Gap of a deformed AKLT model on a decorated honeycomb lattice

Put a spin 3/2 on each vertex of degree 3 of the honeycomb lattice (the hubs), and 3 spins 1 along each edge. Ω is the valence-bond state with one spin-½ singlet on each bond, and with its amplitudes multiplied by √2/2 for each spin 1 in the state Sᶻ = 0. H sums, over neighbouring pairs, the projector on their states that never occur in Ω, which is its unique ground state. Bound the gap Δ on all large tori.

All bounds and ranges are rounded outwards (lower limits down, upper ones up). The percentage width comes from the printed bounds.

A star is a hub with ℓ sites on each leg. Its zero-energy states are labelled by a free spin ½ at the end of each leg. Their Gram matrix is the hub's symmetrizer, with each site multiplying its leg's σᶻ by −3/5 and σˣ, σʸ by −1/5. Normalized to mean 1, it has the eigenvalues
ℓ = 1: 64/75 (×4), 14/15 (×2), 34/25 (×2)
ℓ = 2: 1792/1875 (×4), 1798/1875 (×2), 706/625 (×2)

Neighbouring stars share 2ℓ − 3 sites. Let δ be the cosine of the least nonzero angle between their zero-energy spaces, which such Gram matrices determine. The projectors P on the stars' excited states obey {P,P′} ≥ −δ(P + P′), and other pairs commute. So ΣP has a gap of at least 1 − 3δ:
ℓ | shared sites b | (3/5)ᵇ, for comparison | δ ≤ | 1 − 3δ ≥ | seconds, including any work on the star's gap below
2 | 1 | 0.600 | 0.601 | −0.803 | 0.03
3 | 3 | 0.216 | 0.217 | 0.349 | 0.1

The star with ℓ = 1 can be diagonalized. Its lowest sectors:
Sᶻ | states | zero modes | next level ≥
1/2 | 22 | 3 | 0.4408
3/2 | 17 | 1 | 0.2949
5/2 | 10 | 0 | 0.1335
7/2 | 4 | 0 | 0.8571
Longer legs are glued on one at a time, each sharing one site with the star. Parts with gaps e and e′, whose zero-energy spaces meet at cosine d, have a joint gap of at least [e + e′ − √((e − e′)² + 4ee′d²)]/2. A star's terms add up to at least eP, and no bond lies in more than two stars, so H ≥ (e/2)ΣP.
For ℓ = 3, a leg has e′ ≥ 0.4999. The steps have d ≤ 0.58, 0.573, 0.574 and leave e ≥ 0.08, 0.0507, 0.0328. So Δ ≥ 0.0328 × 0.349/2 ≥ 0.00572.

Upper bound. Act on Ω with Σ(−1)ⁱuᵢOᵢ over the spins 1 of one edge, which by symmetry gives a state orthogonal to it. On that edge and its two hubs, Ω is an unknown mixture within 9 zero-energy states, so the trial energy lies between the extreme eigenvalues of a problem of that size:
O | u | trial energy
Sᶻ | 1, 1, 1 | 0.165 to 0.259
Sᶻ | 5, 2, 5 | 0.158 to 0.258
S⁺ | 1, 1, 1 | 0.592 to 0.702
S⁺ | 5, 4, 5 | 0.586 to 0.704

So the model is gapped, with 0.00572 ≤ Δ ≤ 0.258, a width of 98% of the upper bound.